Spectral gap of a quantum graph with twelve vertices and 19 wires

The wires are AB, AC, AF, AJ, CD, DE, EF, FH of length 1; BC, DF, DH, FI, HJ, IL of length 2; AE, BI, FG, GJ, GK of length 4. The Hamiltonian is −d²/dx², with ψ continuous and outgoing slopes that add up to zero at each vertex, so λ₁ = 0. Bound the gap λ₂. How far does it fall when a wire is cut at its midpoint?

Bounds are rounded outwards (lower ones down, upper ones up). Percentages and ratios come from the printed bounds.

Cutting GK or IL disconnects the graph, so rearrangement compares it only with an interval of the same length 40 (Nicaise): λ₂ ≥ π²/1600 ≥ 0.00616.

From above, take ψ linear on each wire, with A = −1, B = −1, C = −1, D = −1, E = −1, F = −1, G = 4, H = −1, I = −2, J = 0, K = 7, L = −2.

wire | ℓ | ∫ψ′² | ∫ψ | ∫ψ²
AB | 1 | 0 | −1 | 1
AC | 1 | 0 | −1 | 1
AE | 4 | 0 | −4 | 4
AF | 1 | 0 | −1 | 1
AJ | 1 | 1 | −1/2 | 1/3
BC | 2 | 0 | −2 | 2
BI | 4 | 1/4 | −6 | 28/3
CD | 1 | 0 | −1 | 1
DE | 1 | 0 | −1 | 1
DF | 2 | 0 | −2 | 2
DH | 2 | 0 | −2 | 2
EF | 1 | 0 | −1 | 1
FG | 4 | 25/4 | 6 | 52/3
FH | 1 | 0 | −1 | 1
FI | 2 | 1/2 | −3 | 14/3
GJ | 4 | 4 | 8 | 64/3
GK | 4 | 9/4 | 22 | 124
HJ | 2 | 1/2 | −1 | 2/3
IL | 2 | 0 | −4 | 8
all | 40 | 59/4 | 9/2 | 608/3

With its mean removed, λ₂ ≤ (59/4)/(608/3 − (9/2)²/40) = 7080/97037 ≤ 0.07297.

On all such functions, ∫ψ′² − 0.069∫ψ² has the diagonal (4.066, 1.589, 2.408, 2.862, 2.112, 3.997, 0.474, 1.885, 1.066, 1.589, 0.158, 0.454) and the off-diagonals −1.0115 for ℓ = 1, −0.523 for ℓ = 2 and −0.296 for ℓ = 4. Of its pivots 4.07, 1.34, 1.71, 2.26, 1.56, 1.93, 0.429, 0.564, −0.021, 175, 0.030, 0.033, one is negative, so these functions' gap exceeds 0.069. The rest of a general ψ vanishes at the vertices, adds its energy without a cross term, and costs at least π²/16. By Cauchy–Schwarz, 1/λ₂ ≤ 1/0.069 + 16/π², so λ₂ ≥ 0.06205. Dividing the wires into equal elements, the same two arguments give:

length | nodes | lower | upper | width/upper | time
1 | 33 | 0.06483 | 0.06527 | 0.67% | 2 ms
1/2 | 73 | 0.06489 | 0.06501 | 0.18% | 5 ms
1/4 | 153 | 0.064909 | 0.064937 | 0.043% | 20 ms
1/8 | 313 | 0.0649129 | 0.0649197 | 0.010% | 80 ms

On a wire of length ℓ, a solution of energy k² is fixed by its end values, which allows an exact count. The number of levels below k² is Σ⌊kℓ/π⌋ plus the number of negative Gaussian pivots of the vertex matrix with diagonal Σ cot kℓ and off-diagonals −1/sin kℓ.

Here every kℓ is below π, so only the pivots count.

k | pivots, A to L | count
0.25478 | 16.0, 5.26, 6.73, 8.92, 6.15, 7.67, 1.67, 2.31, 0.099, −550, 0.111, 0.00023 | 1
0.25479 | 16.0, 5.26, 6.73, 8.92, 6.15, 7.67, 1.67, 2.30, 0.098, −555, 0.111, −0.00067 | 2

The count alone gives 0.0649128 ≤ λ₂ ≤ 0.0649180, and its lower bound is 11 times the first one. The elements' best lower bound is sharper, so in all 0.0649129 ≤ λ₂ ≤ 0.0649180.

A cut only removes a constraint, so it cannot raise λ₂. The same count is repeated for each wire that lies on a loop.

cut | trial ψ at its vertices | new λ₂ ≥ | new λ₂ ≤ | change of midpoint
FG | −1, 4 | 0.032062 | 0.032063 | −51%
GJ | 4, 0 | 0.036102 | 0.036103 | −44%
AJ | −1, 0 | 0.054814 | 0.054815 | −16%
BI | −1, −2 | 0.063868 | 0.063869 | −1.6%
FI | −1, −2 | 0.044784 | 0.044785 | −31%
HJ | −1, 0 | 0.063005 | 0.063007 | −2.9%
AB | −1, −1 | 0.062378 | 0.062379 | −3.9%
AC | −1, −1 | 0.064499 | 0.064500 | −0.64%
AE | −1, −1 | 0.064895 | 0.064897 | −0.03%
AF | −1, −1 | 0.064732 | 0.064733 | −0.28%
BC | −1, −1 | 0.064737 | 0.064738 | −0.27%
CD | −1, −1 | 0.064839 | 0.064840 | −0.12%
DE | −1, −1 | 0.064906 | 0.064907 | −0.01%
DF | −1, −1 | 0.064687 | 0.064689 | −0.35%
DH | −1, −1 | 0.064580 | 0.064581 | −0.52%
EF | −1, −1 | 0.064255 | 0.064256 | −1.0%
FH | −1, −1 | 0.064906 | 0.064907 | −0.01%

Among these, the largest fall is 51%, for FG.